A donor with mass ratio 2, m = 1, odd in z: a two-sided bound from Temple's inequality, and the terms that raise the lower bound

An electron moves at distance r from a charge 1 fixed at the origin, and at distance ρ from the z axis. Its mass is 2 along z and 1 across, so throughout, the z terms of ∇² and of products of gradients are divided by 2. E is the lowest level with angular momentum 1 about the z axis that is odd in z. In the crystal's effective atomic units
  H = −∇²/2 + V, with V = −1/r.
The task is to bound E from both sides, without a basis set. Proved bounds are rounded outwards at each step, starting from unrounded values. The window and the final percentages come from the printed energies, and a number after “at most” is rounded up.

The configurations are 0 ≤ ρ ≤ r. The lowest state is unique and has no nodes beyond those that its symmetry forces, so it is χ times a function of r and ρ, where χ = (x + iy)z. As ∇²χ = 0, ∇²(χf) = χΔf, where Δf = ∇²f + 2∇χ·∇f/χ. Then
  |∇r|² = 1/2 + ρ²/(2r²), |∇ρ|² = 1, ∇r·∇ρ = ρ/r, Δr = 5/r − ρ²/(2r³), Δρ = 3/ρ.

Let E₁ be the next level among states of this form, or the start of their continuum if there is none. On these states (H − E)(H − E₁) ≥ 0, as no level lies between. For a trial state with mean ⟨H⟩ < E₁ and variance σ² = ⟨H²⟩ − ⟨H⟩², that gives
  ⟨H⟩ − σ²/(E₁ − ⟨H⟩) ≤ E ≤ ⟨H⟩ (Temple's inequality).
E₁ may be replaced by a proved lower bound that is still above ⟨H⟩, but not by a variational estimate, which is too high. So first bound E₁ from below.

Raising the mass to 2 in every direction can only lower its levels. It is then hydrogen-like, with levels −1/n², and among all states with this symmetry there is one with n = 3 below those with n = 4. This proves E₁ ≥ −0.0625.

So use E₁ ≥ −0.0625. Now take ψ = χP exp(−S). For any function g,
  H(χg exp(−S)) = χ(Wg + ∇S·∇g − Δg/2) exp(−S), with W = V + ΔS/2 − |∇S|²/2.
The variance is the mean square of Hψ/ψ − ⟨H⟩, the deviation of the local energy. Each round shows how much of it lies in a few regions, but chooses its term by scanning a fixed list of 18 terms for P. A constant in a denominator is tried at two values, and the better is used. Terms are ranked by the lower bound that they give. The best term, one of the next four, the one with the lowest ⟨H⟩ and a few drawn at random are shortlisted and optimized more thoroughly, and the best of them is kept. A large variational calculation, which is no part of the proof, is done first to set the regions and the constants, to measure gains and to judge when to stop.
The tables below are only computed. Those of the shortlists use unrounded values, and leave out near-ties with the best. For each state that is kept, P is optimized again after S is rounded, and ⟨H⟩ and σ² are enclosed by quadrature with rigorous error bounds.

Start with S = 0.4r and P = 1. The local energy is
  W = −0.1ρ²/r³ − 0.04 − 0.04ρ²/r²,
so its mean and variance follow from those of its terms, which are shown rounded:
  term | mean | covariances with the terms so far
  ρ²/r³ | 0.076190 | 0.002322
  ρ²/r² | 0.57143 | 0.00726, 0.05442
Then ⟨H⟩ ≈ −0.070476 and σ² ≤ 1.69×10⁻⁴. Temple's correction is at most 1.69×10⁻⁴/0.00797 ≤ 0.0213, which proves −0.0918 ≤ E ≤ −0.07047.

Round 1. Of four regions, which may overlap, those with the most variance are:
  region | probability | share of σ² | mean deviation there
  r < 4 | 4% | 11% | −0.010
  r > 12 | 16% | 13% | 0.004
  ρ < 3 | 9% | 21% | 0.010
With S = αr, some shortlisted terms for P have these values of ∇S·∇g − Δg/2:
  g = ρ⁴: 4αρ⁴/r − 12ρ²
  g = r³: −9r − 3ρ²/(4r) + 3αr²/2 + 3αρ²/2
  g = rρ⁴: −12rρ² − 13ρ⁴/(2r) + ρ⁶/(4r³) + αρ⁶/(2r²) + 9αρ⁴/2
  g = ρ⁶/r⁵: −24ρ⁴/r⁵ + 35ρ⁶/r⁷ − 35ρ⁸/(4r⁹) + 7αρ⁶/(2r⁶) − 5αρ⁸/(2r⁸)
  g = ρ²: 2αρ²/r − 4
With all the parameters optimized again for each shortlisted term:
  term | its coefficient | ⟨H⟩ | σ² | lower bound
  ρ⁴ in P | 0.0000092 | −0.070533 | 1.53×10⁻⁴ | −0.0896
  r³ in P | no gain (meaning under about 1% of what is left to gain)
  rρ⁴ in P | 0.00000022 | −0.070363 | 1.60×10⁻⁴ | −0.0908
  ρ²/(5 + r) in P | 0.18 | −0.072840 | 2.15×10⁻⁵ | −0.07492
  ρ⁶/r⁵ in P | 0.051 | −0.072219 | 9.18×10⁻⁵ | −0.08166
  ρ² in P | 0.015 | −0.072651 | 4.07×10⁻⁵ | −0.07666
Keep ρ²/(5 + r) in P. Rounded, S = 0.49r and P = 1 + 0.18ρ²/(5 + r).
Then ⟨H⟩ ≈ −0.072835 and σ² ≤ 2.17×10⁻⁵. Temple's correction is at most 2.17×10⁻⁵/0.0103 ≤ 0.00211, which proves −0.07495 ≤ E ≤ −0.07283.

Round 2. Of four regions, which may overlap, those with the most variance are:
  region | probability | share of σ² | mean deviation there
  r > 12 | 10% | 24% | −0.0012
  ρ < 3 | 9% | 17% | −0.0040
  ρ > 10 | 10% | 25% | −0.0047
With S = αr, some shortlisted terms for P have these values of ∇S·∇g − Δg/2:
  g = ρ⁶/r⁴: −24ρ⁴/r⁴ + 29ρ⁶/r⁶ − 6ρ⁸/r⁸ + 4αρ⁶/r⁵ − 2αρ⁸/r⁷
With all the parameters optimized again for each shortlisted term:
  term | its coefficient | ⟨H⟩ | σ² | lower bound
  ρ⁴/(20 + r)² in P | 0.035 | −0.072990 | 1.10×10⁻⁵ | −0.07404
  ρ⁶/r⁴ in P | 0.0043 | −0.073023 | 8.35×10⁻⁶ | −0.07382
  ρ²/(20 + r) in P | 0.075 | −0.072855 | 2.11×10⁻⁵ | −0.07489
  ρ⁴ in P | 0.000031 | −0.072964 | 1.16×10⁻⁵ | −0.07407
  r³ in P | no gain
Keep ρ⁶/r⁴ in P. Rounded, S = 0.5r and P = 1 + 0.16ρ²/(5 + r) + 0.004ρ⁶/r⁴.
Then ⟨H⟩ ≈ −0.0730171 and σ² ≤ 8.50×10⁻⁶. Temple's correction is at most 8.50×10⁻⁶/0.0105 ≤ 8.10×10⁻⁴, which proves −0.073828 ≤ E ≤ −0.073017.

Round 3. Of four regions, which may overlap, those with the most variance are:
  region | probability | share of σ² | mean deviation there
  r < 4 | 6% | 49% | −0.0015
  r > 12 | 10% | 24% | −0.0013
  ρ < 3 | 10% | 45% | −0.0006
With S = αr, some shortlisted terms for P have these values of ∇S·∇g − Δg/2:
  g = 1/(200 + r²): 11/(2(200 + r²)²) − αr/(200 + r²)² − αρ²/(r(200 + r²)²) − 2r²/(200 + r²)³ − 2ρ²/(200 + r²)³
With all the parameters optimized again for each shortlisted term:
  term | its coefficient | ⟨H⟩ | σ² | lower bound
  ρ²/(200 + r²) in P | −3.9 | −0.0730476 | 3.37×10⁻⁶ | −0.073367
  ρ²/(r(5 + r)) in P | 0.26 | −0.0730379 | 3.33×10⁻⁶ | −0.073354
  ρ⁴/(20 + r)² in P | 0.015 | −0.0730376 | 7.31×10⁻⁶ | −0.073731
  1/(200 + r²) in P | 410 | −0.0730450 | 6.55×10⁻⁶ | −0.073666
Keep ρ²/(r(5 + r)) in P, although ρ²/(200 + r²) in P gives a lower ⟨H⟩. Rounded, S = 0.494r and P = 1 + 0.11ρ²/(5 + r) + 0.005ρ⁶/r⁴ + 0.256ρ²/(r(5 + r)).
Then ⟨H⟩ ≈ −0.0730349 and σ² ≤ 3.43×10⁻⁶. Temple's correction is at most 3.43×10⁻⁶/0.0105 ≤ 3.27×10⁻⁴, which proves −0.073362 ≤ E ≤ −0.073034.

Round 4. Of four regions, which may overlap, those with the most variance are:
  region | probability | share of σ² | mean deviation there
  r > 12 | 10% | 43% | −0.0013
  ρ < 3 | 10% | 12% | −0.0009
  ρ > 10 | 11% | 39% | −0.0026
With S = αr, some shortlisted terms for P have these values of ∇S·∇g − Δg/2:
  g = r² − ρ²: −3/2 + αr − αρ²/r
With all the parameters optimized again for each shortlisted term:
  term | its coefficient | ⟨H⟩ | σ² | lower bound
  ρ⁶/r⁵ in P | −0.014 | −0.0730573 | 2.15×10⁻⁶ | −0.073261
  r² − ρ² in P | −0.0023 | −0.0730705 | 1.08×10⁻⁶ | −0.073173
  ρ²/(r(20 + r)) in P | −2.7 | −0.0730418 | 2.96×10⁻⁶ | −0.073322
  1/(200 + r²) in P | 580 | −0.0730703 | 9.46×10⁻⁷ | −0.073160
  ρ²/(200 + r²) in P | −2.0 | −0.0730455 | 2.90×10⁻⁶ | −0.073321
Keep 1/(200 + r²) in P, although r² − ρ² in P gives a lower ⟨H⟩. Rounded, S = 0.472r and P = 1 + 0.4ρ²/(5 + r) + 0.0164ρ⁶/r⁴ + ρ²/(r(5 + r)) + 596/(200 + r²).
Then ⟨H⟩ ≈ −0.07307024 and σ² ≤ 9.59×10⁻⁷. Temple's correction is at most 9.59×10⁻⁷/0.0105 ≤ 9.14×10⁻⁵, which proves −0.0731617 ≤ E ≤ −0.0730702.
In one more round, the best term closes less than a fifth of the gap from the last table's best bound to the large calculation's E, so stop here.

The window is 9.2×10⁻⁵ wide, at most 0.13% of the binding energy below the continuum for this symmetry at 0. The large variational calculation gives E ≈ −0.0730803 and E₁ ≤ −0.0413 (computed). So 89% of the window lies below E, and a better bound on E₁ could cut Temple's correction by at most 67%.